Weighted cluster bounds for the spinless t–V model on the honeycomb lattice with second-neighbour bonds at n = 2/3

Spinless fermions move on an infinite two-dimensional lattice with sites A and B in each cell. Each cell's bonds, with the far end's cell offset in brackets, are of two types:
  α (first neighbours): A–B, B–A(1,0), B–A(0,1), with t = 1, V = 1
  β (second neighbours): A–A(1,0), B–B(1,0), A–A(0,1), B–B(0,1), A–A(1,−1), B–B(1,−1), with t = −0.2, V = 0.2
Each site has nine bonds.

  H = Σ_bonds [−t T_ij + V n_i n_j],

with T_ij = c†_i c_j + h.c. and n_i = c†_i c_i. There are n = 2/3 fermions per site, or 4/3 per cell, and e is the ground-state energy per site. How well do clusters of 2 to 14 sites bound e from below?

Bounds are rounded outwards (lower ones down, upper ones up), and a tiny safety margin can shift even round values. Unless stated otherwise, gaps and percentages come from the printed numbers.

Single bonds. Sharing each site's terms equally among its bonds writes H − μ Σ n_i, with μ = 3.6, as a sum of two-site operators h.
  α, 3 per cell: h = −T_12 + n_1 n_2 − 0.4(n_1 + n_2). With N = 0 to 2 fermions the lowest levels are 0, −1.4 and 0.2.
  β, 6 per cell: h = 0.2 T_12 + 0.2 n_1 n_2 − 0.4(n_1 + n_2). The levels are 0, −0.6 and −0.6.
A cell has ⟨Σ n_i⟩ = 4/3, so e ≥ [3 × (−1.4) + 6 × (−0.6) + 3.6 × 4/3]/2 = −1.5000.

Upper bounds come from trial states. Uncorrelated sites, filled at random, have energy 14/15. A Hartree–Fock state with about equal densities on all sites gives e ≤ 0.1295. Separate strips holding 22/27 of the bonds, in matrix-product states of bond dimension 50, give e ≤ 0.1705. A gap is the distance from a lower bound to 0.1295, relative to the energy 14/15 − 0.1295 ≈ 0.8038 gained over the uncorrelated sites.

Anderson's clusters. Averaging a ground state over the lattice's symmetries keeps its energy and gives equivalent terms equal means. All sites are equivalent. So if a cluster operator h has the same total coefficient, for each type of term, as one cell of H − μ Σ n_i, then 2e − (4/3)μ = ⟨h⟩, which is at least the lowest level λ of h over all sectors of particle number. Each bound has its own best μ, and a cluster's means refer to a mixture of the lowest states of h with the right density. The table gives the lower bound on e when each total is shared equally, and when the shares are optimized. Sites are named by position, so B10 is site B of cell (1,0).
row | sites | shape | bonds | largest sector | equal weights | optimized | gap | seconds
(a) | A00 B00 A01 | triangle | 2α 1β | 3 | −0.7093 | −0.7001 | 103% | <0.1
(b) | A00 B00 A01 A10 | complete graph | 3α 3β | 6 | −0.2871 | −0.2189 | 43% | <0.1
(c) | A01 B01 A10 B10 A11 | four triangles | 4α 4β | 10 | −0.2508 | −0.1347 | 33% | <0.1
(d) | A00 B00 A01 B01 A10 | five triangles | 4α 4β | 10 | −0.3102 | −0.1173 | 31% | 0.1
(e) | B00 A01 B01 A10 B10 A11 | eight triangles | 6α 6β | 20 | −0.0647 | −0.0647 | 24% | <0.1
(f) | A01 B01 A02 B10 A11 B11 | eight triangles | 5α 6β | 20 | −0.4065 | −0.0337 | 20% | 0.1
(g) | A00 B00 A01 B01 A10 B10 A11 | eleven triangles | 7α 8β | 35 | −0.1332 | −0.0093 | 17% | 0.2
(h) | A01 B01 A02 B02 B10 A11 B11 | ten triangles | 6α 8β | 35 | −0.2824 | −0.0212 | 19% | 0.2
(i) | A01 B01 A02 B02 B10 A11 B11 A12 | 14 triangles | 8α 10β | 70 | −0.1771 | 0.0041 | 16% | 0.2
(j) | A01 B01 A02 A10 B10 A11 B11 A20 | 13 triangles | 7α 10β | 70 | −0.3014 | −0.0111 | 17% | 0.2
(k) | A00 B00 A01 B01 A02 A10 B10 A11 A20 | 17 triangles | 9α 12β | 126 | −0.2657 | 0.0004 | 16% | 0.3
(l) | A01 B01 A02 A10 B10 A11 B11 A12 A20 | 15 triangles | 8α 12β | 126 | −0.3061 | −0.0047 | 17% | 1
(m) | B00 A01 B01 A02 B02 A10 B10 A11 B11 A12 | 20 triangles | 11α 14β | 252 | −0.0657 | 0.0251 | 13% | 0.5
(n) | A01 B01 A02 A10 B10 A11 B11 A12 A20 A21 | 19 triangles | 9α 15β | 252 | −0.2721 | 0.0072 | 15% | 0.5
(o) | A01 B01 A02 B02 A10 B10 A11 B11 A12 A20 B20 A21 | 27 triangles | 13α 19β | 924 | −0.1045 | 0.0381 | 11% | 2
(p) | A00 B00 A01 B01 A02 B02 A10 B10 A11 B11 A12 A20 B20 A21 | 34 triangles | 16α 23β | 3432 | −0.0630 | 0.0516 | 9.7% | 9
(q) | A01 B01 A02 B02 A10 B10 A11 B11 A12 B12 A20 B20 A21 B21 | 34 triangles | 15α 24β | 3432 | −0.1519 | 0.0536 | 9.4% | 4
With equal weights (d), (f), (g), (h), (i), (j), (k), (l), (m), (n), (o) and (q) each lose to some smaller cluster. Optimized, (f) with 6 sites beats every equal-weight row. At equal size, optimized (f) beats (e) despite having fewer bonds.

Number the sites as listed, from 1. Row (a) has bonds α 12 23, β 13. Its optimized weights, at μ = 0.61, round to
  h = −3(T_12 + T_23)/2 + 1.2 T_13 + 3(n_1 n_2 + n_2 n_3)/2 + 1.2 n_1 n_3 − 0.41(n_1 + n_3)/2 − 0.81 n_2.
With 0, 1, 2, … fermions the lowest levels are about 0.00, −2.213, −2.213, 2.98. The proved minimum gives e ≥ [−2.2134 + 0.61 × 4/3]/2 ≥ −0.7001.

Row (d) has bonds α 12 23 25 34, β 13 15 24 35. Its optimized weights, at μ = 3.28, round to
  h = −2.25(T_12 + T_25)/2 − 0.46 T_23 − 0.29 T_34 + 0.49(T_13 + T_35)/2 − 0.1 T_15 + 0.81 T_24 + 1.53(n_1 n_2 + n_2 n_5)/2 + 1.57 n_2 n_3 − 0.1 n_3 n_4 + 0.82(n_1 n_3 + n_3 n_5)/2 + 0.1 n_1 n_5 + 0.28 n_2 n_4 − 1.97(n_1 + n_5)/2 − 3.37 n_2 − 1.14 n_3 − 0.08 n_4.
The levels are about 0.00, −4.32, −4.608, −4.614, −4.607, −2.36. The proved minimum gives e ≥ [−4.6140 + 3.28 × 4/3]/2 ≥ −0.1204. A separate certificate, not shown, has less rounded coefficients, and its own minimum over all particle numbers gives −0.1173.

Row (f) has bonds α 12 23 25 45 56, β 13 15 24 26 35 46. Its optimized weights, at μ = 3.53, round to
  h = −2.62(T_12 + T_23 + T_45 + T_56)/4 − 0.38 T_25 − 0.19(T_13 + T_46)/2 + 1.39(T_15 + T_24 + T_26 + T_35)/4 + 1.38(n_1 n_2 + n_2 n_3 + n_4 n_5 + n_5 n_6)/4 + 1.62 n_2 n_5 − 0.07(n_1 n_3 + n_4 n_6)/2 + 1.27(n_1 n_5 + n_2 n_4 + n_2 n_6 + n_3 n_5)/4 − 2.14(n_1 + n_3 + n_4 + n_6)/4 − 4.92(n_2 + n_5)/2.
The levels are about 0.00, −2.95, −4.774, −4.773, −4.775, −4.774, −2.86. The proved minimum gives e ≥ [−4.7746 + 3.53 × 4/3]/2 ≥ −0.0340. A separate certificate with less rounded coefficients gives −0.0337.

Row (i) has bonds α 12 23 26 34 48 56 67 78, β 13 16 24 25 27 36 38 47 57 68. In its certificate, at μ = 4.05, h is the sum over rows of the coefficient times the average of the operators.
operators | equal share | mean at equal shares (uncertified) | optimized coefficient, rounded
T_ij on α bonds, total −3:
  T_12, T_56 | 1/4 | 0.47 | −0.81
  T_23, T_67 | 1/4 | 0.48 | −0.92
  T_26 | 1/8 | 0.54 | −0.72
  T_34, T_78 | 1/4 | 0.52 | −0.31
  T_48 | 1/8 | 0.72 | −0.24
T_ij on β bonds, total 1.2:
  T_13, T_57 | 1/5 | −0.21 | −0.22
  T_16, T_25 | 1/5 | −0.19 | −0.14
  T_24, T_68 | 1/5 | −0.02 | 0.71
  T_27, T_36 | 1/5 | 0.05 | 0.49
  T_38, T_47 | 1/5 | −0.27 | 0.36
n_i n_j on α bonds, total 3:
  n_1 n_2, n_5 n_6 | 1/4 | 0.37 | 1.12
  n_2 n_3, n_6 n_7 | 1/4 | 0.27 | 0.8
  n_2 n_6 | 1/8 | 0.15 | 0.89
  n_3 n_4, n_7 n_8 | 1/4 | 0.34 | 0.16
  n_4 n_8 | 1/8 | 0.21 | 0.03
n_i n_j on β bonds, total 1.2:
  n_1 n_3, n_5 n_7 | 1/5 | 0.62 | 0.03
  n_1 n_6, n_2 n_5 | 1/5 | 0.42 | 0.55
  n_2 n_4, n_6 n_8 | 1/5 | 0.28 | 0.29
  n_2 n_7, n_3 n_6 | 1/5 | 0.34 | 0.46
  n_3 n_8, n_4 n_7 | 1/5 | 0.40 | −0.13
n_i, total −8.1:
  n_1, n_5 | 1/4 | 0.89 | −1.66
  n_2, n_6 | 1/4 | 0.48 | −4.95
  n_3, n_7 | 1/4 | 0.71 | −1.02
  n_4, n_8 | 1/4 | 0.59 | −0.47
The levels are about 0.00, −3.35, −4.85, −5.18, −5.384, −5.396, −5.393, −5.33, −3.90. The proved minimum gives e ≥ [−5.3961 + 4.05 × 4/3]/2 ≥ 0.0019. A separate certificate with less rounded coefficients gives 0.0041. Equal weights let ⟨n_1⟩ exceed ⟨n_2⟩ by 0.41, and the optimum brings both to about 0.67.

Reweighting (i) gains 0.1812, or 59% of its gap at equal weights. By the unrounded bounds of separate runs, reweighting only n_i gives 54% of that gain, only T_ij gives 46% and only n_i n_j gives 40%. Reweighting all but n_i gives 89%, all but T_ij gives 73% and all but n_i n_j gives 96%.

The gap 0.1254 of (i) splits among the terms of H by the difference of their uncertified means:
term | coefficient per site | mean in the bound | in the best trial state | part of the gap
T_ij on α bonds | −1.5 | 0.4742 | 0.4358 | 0.058
T_ij on β bonds | 0.6 | −0.1850 | −0.1276 | 0.034
n_i n_j on α bonds | 1.5 | 0.3776 | 0.3970 | 0.029
n_i n_j on β bonds | 0.6 | 0.4334 | 0.4404 | 0.004

Result: 0.0536 ≤ e ≤ 0.1295, a gap of 9.4%. The lower bound comes from row (q), by a separate certificate that is not shown.